From DQG towards DQG+T1+T2, one inequality at a time: 1,4-dioxin (C₄H₄O₂) with C1–H1 at 2.2 Å, (6e, 6o)

The model geometry is planar D2h, with these bond lengths in Å: C1–C2, C3–C4 1.32; C1–O2, C2–O1, C3–O1, C4–O2 1.39; C1–H1, C2–H2, C3–H3, C4–H4 1.08. Angles: C3–O1–C2 112°, H2–C2–O1 112°. From there C1–H1 is set to 2.2 Å, the pieces moving rigidly. H is the Coulomb Hamiltonian of 6 electrons in the 6 natural orbitals of a ¹A′ CASSCF/6-31G solution, with 19 inner orbitals (17 a′, 2 a″) kept full. This finite model is defined by its integrals in double precision, and its lower bounds say nothing about the continuum.

Orbitals (Cs labels; main atomic weights):
1 (a″): π(C3–C4); C3/C4 2p 94%
2 (a″): mixed π; C1 2p 47%, C2 2p 46%
3 (a′): σ(C1–H1); H1 1s 49%, C1 2p 36%
4 (a′): σ*(C1–H1); H1 1s 51%, C1 2p 32%
5 (a″): π*(C1–C2); C1 2p 38%, C2 2p 38%
6 (a″): π*(C3–C4); C3 2p 36%, C4 2p 36%

The determinant Φ with occupations |222000⟩ lies at −303.0861 hartree. E is H's lowest singlet eigenvalue, in millihartree (mEh) from there, and −E will be called the correlation energy. Starting from the DQG lower bound, how much does each short violated inequality of type T1 or T2 buy?

Energy bounds are rounded outwards (lower ones down, upper ones up). The gaps and percentages that follow come from the printed numbers.

⟨H⟩ is linear in the one- and two-electron density matrices (the moments), so its minimum under conditions that every state obeys is a lower bound, here certified in interval arithmetic. The minimizing moments are called the optimum. With annihilators a, occupations n = a†a and their total N, ⟨B†B⟩ ≥ 0 for any linear combination B of monomials aa (D), a†a† (Q) or a†a (G). For aaa (T1) or a†aa (T2), the three-electron terms cancel in ⟨B†B + BB†⟩ ≥ 0. The moments are spin-invariant, and obey the sum rules ⟨X(N − 6)⟩ = ⟨XS_z⟩ = 0 for X = 1 or a†a.

Full CI (95 ¹A′ functions) gives a state Ψ with the leading weights |222000⟩ 0.756, |220200⟩ 0.144, |202020⟩ 0.023, |022002⟩ 0.017, |022011⟩ 0.012, |211110⟩ 0.011 and occupations 1.912, 1.896, 1.668, 0.332, 0.109, 0.083. Ψ proves E ≤ −149.6644 and is numerically exact, so a lower bound's gap to that is its own slack. DQG gives E ≥ −153.88, a gap of 2.8% of the correlation energy, and DQG+T1+T2 gives E ≥ −149.7789 (0.077%, in 0.7 s). Each step below finds a few monomials that expose a violation in the last optimum, imposes the condition on all their combinations (a small block of its matrix), and minimizes again. Progress is given as a share of the way from DQG to DQG+T1+T2. Moments are uncertified, and those of the DQG optimum include the occupations 1.912, 1.881, 1.668, 0.340, 0.115, 0.083.

Step 1. The optimum violates T2 on orbitals 2 [mixed π], 3 [σ(C1–H1)], 4 [σ*(C1–H1)] and 5 [π*(C1–C2)]. Take B₁ = a†₂↓a₅↑a₃↑ and B₂ = a†₃↓a₄↑a₃↑ (braces are anticommutators).
rounded mean of | Ψ | DQG
{B₁†, B₁} = (1−n₂↓)n₃↑n₅↑ + n₂↓(1−n₃↑)(1−n₅↑) = n₂↓ − n₂↓n₃↑ − n₂↓n₅↑ + n₃↑n₅↑ | 0.179 | 0.175
{B₂†, B₂} = n₃↑(1−n₃↓)n₄↑ + (1−n₃↑)n₃↓(1−n₄↑) | 0.008 | 0.002
{B₁†, B₂} = −[n₃↑ + (1−n₃↑)]a†₃↓a†₅↑a₄↑a₂↓ = −a†₃↓a†₅↑a₄↑a₂↓ | −0.034 | −0.041
In the last column the cross term's size exceeds the Cauchy–Schwarz limit √(0.175×0.002) = 0.019. For B = B₁ + 3B₂, ⟨B†B + BB†⟩ = 0.175 + 9×0.002 − 6×0.041 = −0.053, against 0.047 in Ψ. Then E ≥ −153.46, up by 0.42, and 10% of the way.

Step 2. The optimum violates T1 on orbitals 1 [π(C3–C4)], 2 [mixed π] and 6 [π*(C3–C4)]. For B = a₆↓a₂↑a₁↑, {B†, B} = n₁↑n₂↑n₆↓ + (1−n₁↑)(1−n₂↑)(1−n₆↓) = 1 − n₁↑ − n₂↑ − n₆↓ + n₁↑n₂↑ + n₁↑n₆↓ + n₂↑n₆↓ has the mean 0.001 in Ψ, but −0.003 in that optimum. Then E ≥ −153.43, up by 0.03, and 11% of the way.

Step 3. The optimum violates T1 on orbitals 1 [π(C3–C4)], 2 [mixed π], 5 [π*(C1–C2)] and 6 [π*(C3–C4)]. Take B₁ = a₆↑a₅↑a₂↓ and B₂ = a₆↑a₅↑a₁↓.
rounded mean of | Ψ | after step 2
{B₁†, B₁} = n₂↓n₅↑n₆↑ + (1−n₂↓)(1−n₅↑)(1−n₆↑) = 1 − n₂↓ − n₅↑ − n₆↑ + n₂↓n₅↑ + n₂↓n₆↑ + n₅↑n₆↑ | 0.0029 | 0.0028
{B₂†, B₂} = n₁↓n₅↑n₆↑ + (1−n₁↓)(1−n₅↑)(1−n₆↑) | 0.0003 | −0.0001
{B₁†, B₂} = [n₅↑n₆↑ − (1−n₅↑)(1−n₆↑)]a†₂↓a₁↓ = −(1 − n₅↑ − n₆↑)a†₂↓a₁↓ | −0.0004 | 0.0040
The last column's −0.0001 for B₂ is already impossible, and the cross term makes it worse. For B = B₁ − B₂, ⟨B†B + BB†⟩ = 0.0028 − 0.0001 − 2×0.0040 = −0.0053, against 0.0040 in Ψ. Then E ≥ −153.41, up by 0.02, and 11% of the way.

Step 4. The optimum violates T1 on orbitals 2 [mixed π], 3 [σ(C1–H1)], 4 [σ*(C1–H1)], 5 [π*(C1–C2)] and 6 [π*(C3–C4)]. Take B₁ = a₄↑a₂↓a₂↑, B₂ = a₆↑a₃↓a₂↑ and B₃ = a₅↑a₃↓a₂↑.
rounded mean of | Ψ | after step 3
{B₁†, B₁} = n₂↑n₂↓n₄↑ + (1−n₂↑)(1−n₂↓)(1−n₄↑) = 1 − n₂↑ − n₂↓ − n₄↑ + n₂↑n₂↓ + n₂↑n₄↑ + n₂↓n₄↑ | 0.1858 | 0.1872
{B₂†, B₂} = n₂↑n₃↓n₆↑ + (1−n₂↑)(1−n₃↓)(1−n₆↑) | 0.0373 | 0.0376
{B₃†, B₃} = n₂↑n₃↓n₅↑ + (1−n₂↑)(1−n₃↓)(1−n₅↑) | 0.0196 | 0.0189
{B₁†, B₂} = [n₂↑ + (1−n₂↑)]a†₂↓a†₄↑a₆↑a₃↓ = a†₂↓a†₄↑a₆↑a₃↓ | −0.0149 | −0.0242
{B₁†, B₃} = [n₂↑ + (1−n₂↑)]a†₂↓a†₄↑a₅↑a₃↓ = a†₂↓a†₄↑a₅↑a₃↓ | 0.0342 | 0.0364
{B₂†, B₃} = [n₂↑n₃↓ − (1−n₂↑)(1−n₃↓)]a†₆↑a₅↑ = −(1 − n₂↑ − n₃↓)a†₆↑a₅↑ | 0.0169 | 0.0216
For B = B₁ + 2B₂ − 3B₃, the last column gives ⟨B†B + BB†⟩ = 0.1872 + 4×0.0376 + 9×0.0189 − 4×0.0242 − 6×0.0364 − 12×0.0216 = −0.0667, against 0.0438 in Ψ. Then E ≥ −153.31, up by 0.10, and 14% of the way.

Step 5. The optimum violates T2 on orbitals 1 [π(C3–C4)], 4 [σ*(C1–H1)], 5 [π*(C1–C2)] and 6 [π*(C3–C4)]. Take B₁ = a†₄↓a₅↑a₁↑ and B₂ = a†₄↓a₆↑a₁↑.
rounded mean of | Ψ | after step 4
{B₁†, B₁} = n₁↑(1−n₄↓)n₅↑ + (1−n₁↑)n₄↓(1−n₅↑) = n₄↓ − n₁↑n₄↓ + n₁↑n₅↑ − n₄↓n₅↑ | 0.033 | 0.038
{B₂†, B₂} = n₁↑(1−n₄↓)n₆↑ + (1−n₁↑)n₄↓(1−n₆↑) | 0.009 | 0.007
{B₁†, B₂} = [n₁↑(1−n₄↓) − (1−n₁↑)n₄↓]a†₅↑a₆↑ = (n₁↑ − n₄↓)a†₅↑a₆↑ | −0.016 | −0.021
In the last column the cross term's size exceeds the Cauchy–Schwarz limit √(0.038×0.007) = 0.016. For B = B₁ + 2B₂, ⟨B†B + BB†⟩ = 0.038 + 4×0.007 − 4×0.021 = −0.018, against 0.005 in Ψ. Then E ≥ −153.17, up by 0.14, and 17% of the way.

Step 6. The optimum violates T1 on orbitals 2 [mixed π], 3 [σ(C1–H1)], 4 [σ*(C1–H1)] and 5 [π*(C1–C2)]. Take B₁ = a₄↓a₄↑a₂↑ and B₂ = a₅↑a₄↓a₃↑.
rounded mean of | Ψ | after step 5
{B₁†, B₁} = n₂↑n₄↑n₄↓ + (1−n₂↑)(1−n₄↑)(1−n₄↓) = 1 − n₂↑ − n₄↑ − n₄↓ + n₂↑n₄↑ + n₂↑n₄↓ + n₄↑n₄↓ | 0.188 | 0.180
{B₂†, B₂} = n₃↑n₄↓n₅↑ + (1−n₃↑)(1−n₄↓)(1−n₅↑) | 0.005 | 0.001
{B₁†, B₂} = −[n₄↓ + (1−n₄↓)]a†₂↑a†₄↑a₅↑a₃↑ = −a†₂↑a†₄↑a₅↑a₃↑ | −0.026 | −0.031
In the last column the cross term's size exceeds the Cauchy–Schwarz limit √(0.180×0.001) = 0.013. For B = B₁ + 4B₂, ⟨B†B + BB†⟩ = 0.180 + 16×0.001 − 8×0.031 = −0.052, against 0.060 in Ψ. Then E ≥ −153.11, up by 0.06, and 19% of the way.

Step 7. The optimum violates T1 on orbitals 1 [π(C3–C4)], 2 [mixed π], 3 [σ(C1–H1)], 4 [σ*(C1–H1)] and 6 [π*(C3–C4)]. Take B₁ = a₄↑a₃↑a₁↑ and B₂ = a₆↑a₂↑a₁↑.
rounded mean of | Ψ | after step 6
{B₁†, B₁} = n₁↑n₃↑n₄↑ + (1−n₁↑)(1−n₃↑)(1−n₄↑) = 1 − n₁↑ − n₃↑ − n₄↑ + n₁↑n₃↑ + n₁↑n₄↑ + n₃↑n₄↑ | 0.0042 | 0.0057
{B₂†, B₂} = n₁↑n₂↑n₆↑ + (1−n₁↑)(1−n₂↑)(1−n₆↑) | 0.0006 | −0.0001
{B₁†, B₂} = [n₁↑ + (1−n₁↑)]a†₃↑a†₄↑a₆↑a₂↑ = a†₃↑a†₄↑a₆↑a₂↑ | −0.0004 | −0.0049
The last column's −0.0001 for B₂ is already impossible, and the cross term makes it worse. For B = B₁ + B₂, ⟨B†B + BB†⟩ = 0.0057 − 0.0001 − 2×0.0049 = −0.0042, against 0.0040 in Ψ. Then E ≥ −153.09, up by 0.02, and 19% of the way.

Step 8. The optimum violates T2 on orbitals 1 [π(C3–C4)], 2 [mixed π], 3 [σ(C1–H1)], 4 [σ*(C1–H1)] and 5 [π*(C1–C2)]. Take B₁ = a†₅↓a₄↓a₄↑, B₂ = a†₂↓a₄↑a₃↓ and B₃ = a†₁↑a₄↑a₃↑.
rounded mean of | Ψ | after step 7
{B₁†, B₁} = n₄↑n₄↓(1−n₅↓) + (1−n₄↑)(1−n₄↓)n₅↓ = n₅↓ + n₄↑n₄↓ − n₄↑n₅↓ − n₄↓n₅↓ | 0.1906 | 0.1858
{B₂†, B₂} = (1−n₂↓)n₃↓n₄↑ + n₂↓(1−n₃↓)(1−n₄↑) | 0.0051 | 0.0044
{B₃†, B₃} = (1−n₁↑)n₃↑n₄↑ + n₁↑(1−n₃↑)(1−n₄↑) | 0.0044 | 0.0033
{B₁†, B₂} = −[n₄↑ + (1−n₄↑)]a†₂↓a†₄↓a₅↓a₃↓ = −a†₂↓a†₄↓a₅↓a₃↓ | −0.0262 | −0.0310
{B₁†, B₃} = −[n₄↑ + (1−n₄↑)]a†₁↑a†₄↓a₅↓a₃↑ = −a†₁↑a†₄↓a₅↓a₃↑ | 0.0052 | 0.0125
{B₂†, B₃} = −[n₄↑ + (1−n₄↑)]a†₁↑a†₃↓a₃↑a₂↓ = −a†₁↑a†₃↓a₃↑a₂↓ | −0.0009 | 0.0027
For B = B₁ + 4B₂ − 3B₃, the last column gives ⟨B†B + BB†⟩ = 0.1858 + 16×0.0044 + 9×0.0033 − 8×0.0310 − 6×0.0125 − 24×0.0027 = −0.1019, against 0.0926 in Ψ. Then E ≥ −153.00, up by 0.09, and 21% of the way.

Some later steps, taken in the same way:
step | type | the block's lowest eigenvalue | E ≥ | of the way | gap over −E
10 | T2 | −0.0028 | −152.95 | 23% | 2.2%
15 | T1 | −0.0016 | −152.74 | 28% | 2.1%
20 | T1 | −0.0015 | −152.61 | 31% | 2.0%
30 | T2 | −0.00063 | −152.34 | 38% | 1.8%
40 | T1 | −0.00058 | −152.19 | 41% | 1.7%

At step 10, withdrawing the block of step 1, 2, 3, 4, 5, 6, 7 or 8 would cost 0.03, under 0.01, 0.07, 0.35, 0.25, 0.02, under 0.01 or 0.04 mEh. After step 40, the whole matrices still have an eigenvalue of −0.011 in T1 and −0.016 in T2.